Three-index conditions on a few orbitals: dioxygen difluoride (FOOF) with its F1–O1–O2–F2 dihedral at 60°, (6e, 6o)

The model geometry is C2, with these bond lengths in Å: O1–F1, O2–F2 1.47; O1–O2 1.24. Angle: F1–O1–O2 109°. Dihedral: F1–O1–O2–F2 −87°. From there the two halves turn rigidly about O1–O2, until the dihedral F1–O1–O2–F2 is 60°. H is the Coulomb Hamiltonian of 6 electrons in the 6 natural orbitals of a ¹A CASSCF/def2-SVP solution, with 14 inner orbitals (7 a, 7 b) kept full. This finite model is defined by its integrals in double precision, and its lower bounds say nothing about the continuum.

Orbitals (C2 labels; main atomic weights):
1 (a): σ(O1–O2); O 2p 95%
2 (a): σ(O–F); F 2p 52%, O 2p 47%
3 (b): σ(O–F); F 2p 59%, O 2p 41%
4 (a): σ*(O–F); O 2p 47%, F 2p 43%
5 (b): σ*(O–F); O 2p 54%, F 2p 38%
6 (b): σ*(O1–O2); O 2p 76%, O 2s 17%

The determinant Φ with occupations |222000⟩ lies at −347.8986 hartree. E is H's lowest singlet eigenvalue, in millihartree (mEh) from there, and −E will be called the correlation energy. On which orbitals must T1 and T2′ be imposed to mend the DQG lower bound?

Energy bounds are rounded outwards (lower ones down, upper ones up). The gaps and percentages that follow come from the printed numbers.

⟨H⟩ is linear in the one- and two-electron density matrices (the moments), so its minimum under conditions that every state obeys is a lower bound, here certified in interval arithmetic. The minimizing moments are called the optimum. With annihilators a, occupations n = a†a and their total N, ⟨B†B⟩ ≥ 0 for any linear combination B of monomials aa (D), a†a† (Q) or a†a (G). For aaa (T1) or a†aa (T2), the three-electron terms cancel in ⟨B†B + BB†⟩ ≥ 0. T2′ is ⟨B†B + CC†⟩ ≥ 0, where C is of type a†aa and B adds single annihilators to it. The moments are spin-invariant, and obey the sum rules ⟨X(N − 6)⟩ = ⟨XS_z⟩ = 0 for X = 1 or a†a.

Full CI (92 ¹A functions) gives a state Ψ with the leading weights |222000⟩ 0.875, |211110⟩ 0.052, |202200⟩ 0.015, |220200⟩ 0.015, |220020⟩ 0.014, |022002⟩ 0.010 and occupations 1.970, 1.889, 1.881, 0.122, 0.109, 0.029. Ψ proves E ≤ −168.853 and is numerically exact, so a lower bound's gap to that is its own slack. DQG gives E ≥ −174.54 in 0.05 s, a gap of 5.687 mEh, or 3.4% of the correlation energy.

Restricted to k orbitals, T1 and T2′ are matrices with one row for each operator, or k(2k² − k + 1) spin-adapted rows. The DQG optimum, with (uncertified) occupations 1.966, 1.888, 1.876, 0.126, 0.111, 0.033, violates them by over 10⁻⁵ on 2 of the 15 pairs, 15 of the 20 triples and 15 of the 15 quadruples of orbitals. An eigenvalue is the least value of a condition's mean square over B with coefficients of norm 1. Each line below adds the conditions on one of the most violated sets to DQG, or on all sets of a size at once, as separate matrices.
orbitals | rows | lowest eigenvalue | E ≥ | DQG gap closed
{1,5} | 14 | −0.0019 | −174.53 | 0.2%
{2,6} | 14 | −0.0019 | −174.53 | 0.2%
{1,2,6} | 48 | −0.0049 | −174.24 | 5.3%
{1,5,6} | 48 | −0.0037 | −174.28 | 4.6%
{1,4,5} | 48 | −0.0033 | −174.44 | 1.8%
{1,2,5,6} | 116 | −0.0071 | −172.55 | 35%
{1,3,4,6} | 116 | −0.0055 | −173.46 | 19%
{1,2,4,6} | 116 | −0.0050 | −174.11 | 7.6%
{1,2,3,6} | 116 | −0.0050 | −173.83 | 12%
all pairs | 210 | – | −174.52 | 0.4%
all triples | 960 | – | −173.92 | 11%
all quadruples | 1740 | – | −171.76 | 49%

Now grow the best of those quadruples, 1 [σ(O1–O2)], 2 [σ(O–F)], 5 [σ*(O–F)] and 6 [σ*(O1–O2)], by adding each time the orbital that exposes the lowest eigenvalue. The DQG optimum violates T1 on the set. For B = a₆↑a₅↑a₁↓ (braces are anticommutators), {B†, B} = n₁↓n₅↑n₆↑ + (1−n₁↓)(1−n₅↑)(1−n₆↑) = 1 − n₁↓ − n₅↑ − n₆↑ + n₁↓n₅↑ + n₁↓n₆↑ + n₅↑n₆↑ has the mean 0.0013 in Ψ, but −0.0020 in that optimum.
The DQG optimum violates T2′ on the set. Take B₁ = a†₂↓a₅↑a₁↑ and B₂ = a†₁↓a₆↑a₁↑.
rounded mean of | Ψ | DQG
{B₁†, B₁} = n₁↑(1−n₂↓)n₅↑ + (1−n₁↑)n₂↓(1−n₅↑) = n₂↓ − n₁↑n₂↓ + n₁↑n₅↑ − n₂↓n₅↑ | 0.0381 | 0.0301
{B₂†, B₂} = n₁↑(1−n₁↓)n₆↑ + (1−n₁↑)n₁↓(1−n₆↑) | 0.0008 | 0.0002
{B₁†, B₂} = −[n₁↑ + (1−n₁↑)]a†₁↓a†₅↑a₆↑a₂↓ = −a†₁↓a†₅↑a₆↑a₂↓ | −0.0042 | −0.0093
In the last column the cross term's size exceeds the Cauchy–Schwarz limit √(0.0301×0.0002) = 0.0025. For B = B₁ + 3B₂, ⟨B†B + BB†⟩ = 0.0301 + 9×0.0002 − 6×0.0093 = −0.0239, against 0.0201 in Ψ. With 116 rows on {1,2,5,6} (0.08 s), E ≥ −172.55: 35% of the DQG gap is closed.

Adding orbital 3 or 4 would expose an eigenvalue of −0.0038 or −0.0045, so 4 [σ*(O–F)] is next. The previous optimum violates T1 on the enlarged set. For B = a₆↑a₄↓a₁↑, {B†, B} = n₁↑n₄↓n₆↑ + (1−n₁↑)(1−n₄↓)(1−n₆↑) = 1 − n₁↑ − n₄↓ − n₆↑ + n₁↑n₄↓ + n₁↑n₆↑ + n₄↓n₆↑ has the mean 0.0013 in Ψ, but −0.0008 in that optimum.
The previous optimum violates T2′ on the enlarged set. Take B₁ = a†₅↓a₄↑a₁↑, B₂ = a†₄↓a₅↑a₁↑ and B₃ = a†₄↓a₅↑a₄↑.
rounded mean of | Ψ | optimum
{B₁†, B₁} = n₁↑n₄↑(1−n₅↓) + (1−n₁↑)(1−n₄↑)n₅↓ = n₅↓ + n₁↑n₄↑ − n₁↑n₅↓ − n₄↑n₅↓ | 0.0326 | 0.0288
{B₂†, B₂} = n₁↑(1−n₄↓)n₅↑ + (1−n₁↑)n₄↓(1−n₅↑) | 0.0247 | 0.0269
{B₃†, B₃} = n₄↑(1−n₄↓)n₅↑ + (1−n₄↑)n₄↓(1−n₅↑) | 0.0012 | 0.0006
{B₁†, B₂} = −[n₁↑ + (1−n₁↑)]a†₄↑a†₄↓a₅↓a₅↑ = −a†₄↑a†₄↓a₅↓a₅↑ | −0.0262 | −0.0249
{B₁†, B₃} = [n₄↑ + (1−n₄↑)]a†₁↑a†₄↓a₅↓a₅↑ = a†₁↑a†₄↓a₅↓a₅↑ | 0.0001 | 0.0029
{B₂†, B₃} = [(1−n₄↓)n₅↑ − n₄↓(1−n₅↑)]a†₁↑a₄↑ = −(n₄↓ − n₅↑)a†₁↑a₄↑ | −0.0001 | 0.0000
For B = B₁ + B₂ − 2B₃, the last column gives ⟨B†B + BB†⟩ = 0.0288 + 0.0269 + 4×0.0006 − 2×0.0249 − 4×0.0029 − 4×0.0000 = −0.0033, against 0.0097 in Ψ. With 230 rows on {1,2,4,5,6} (0.2 s), E ≥ −171.75: 49% of the DQG gap is closed.

Orbital 3 [σ(O–F)] comes last. The previous optimum violates T1 on the enlarged set. Take B₁ = a₆↓a₂↑a₁↑ and B₂ = a₄↓a₃↑a₂↑.
rounded mean of | Ψ | optimum
{B₁†, B₁} = n₁↑n₂↑n₆↓ + (1−n₁↑)(1−n₂↑)(1−n₆↓) = 1 − n₁↑ − n₂↑ − n₆↓ + n₁↑n₂↑ + n₁↑n₆↓ + n₂↑n₆↓ | 0.0013 | 0.0012
{B₂†, B₂} = n₂↑n₃↑n₄↓ + (1−n₂↑)(1−n₃↑)(1−n₄↓) | 0.0010 | 0.0006
{B₁†, B₂} = −[n₂↑ + (1−n₂↑)]a†₁↑a†₆↓a₄↓a₃↑ = −a†₁↑a†₆↓a₄↓a₃↑ | 0.0002 | 0.0019
In the last column the cross term's size exceeds the Cauchy–Schwarz limit √(0.0012×0.0006) = 0.0008. For B = B₁ − B₂, ⟨B†B + BB†⟩ = 0.0012 + 0.0006 − 2×0.0019 = −0.0020, against 0.0019 in Ψ.
The previous optimum violates T2′ on the enlarged set. Take B₁ = a†₁↓a₄↑a₁↑ and B₂ = a†₃↓a₆↑a₁↑.
rounded mean of | Ψ | optimum
{B₁†, B₁} = n₁↑(1−n₁↓)n₄↑ + (1−n₁↑)n₁↓(1−n₄↑) = n₁↓ − n₁↑n₁↓ + n₁↑n₄↑ − n₁↓n₄↑ | 0.0024 | 0.0028
{B₂†, B₂} = n₁↑(1−n₃↓)n₆↑ + (1−n₁↑)n₃↓(1−n₆↑) | 0.0010 | 0.0005
{B₁†, B₂} = −[n₁↑ + (1−n₁↑)]a†₃↓a†₄↑a₆↑a₁↓ = −a†₃↓a†₄↑a₆↑a₁↓ | 0.0002 | 0.0019
In the last column the cross term's size exceeds the Cauchy–Schwarz limit √(0.0028×0.0005) = 0.0012. For B = B₁ − 2B₂, ⟨B†B + BB†⟩ = 0.0028 + 4×0.0005 − 4×0.0019 = −0.0028, against 0.0056 in Ψ. With 402 rows on {1,2,3,4,5,6} (0.4 s), E ≥ −169.130: 95% of the DQG gap is closed, and 0.277 mEh (0.16% of the correlation energy) is left.

Leaving one orbital out loses part of the full gain, from DQG to T1 and T2′ on all orbitals:
orbital | occupation in Ψ | E ≥ | share of the full gain lost
1 [σ(O1–O2)] | 1.970 | −173.15 | 74%
2 [σ(O–F)] | 1.889 | −172.05 | 54%
3 [σ(O–F)] | 1.881 | −171.75 | 48%
4 [σ*(O–F)] | 0.122 | −171.69 | 47%
5 [σ*(O–F)] | 0.109 | −172.25 | 58%
6 [σ*(O1–O2)] | 0.029 | −172.95 | 71%

So 5 of the 6 orbitals, with 57% of the rows, bring 52% of what all 6 gain.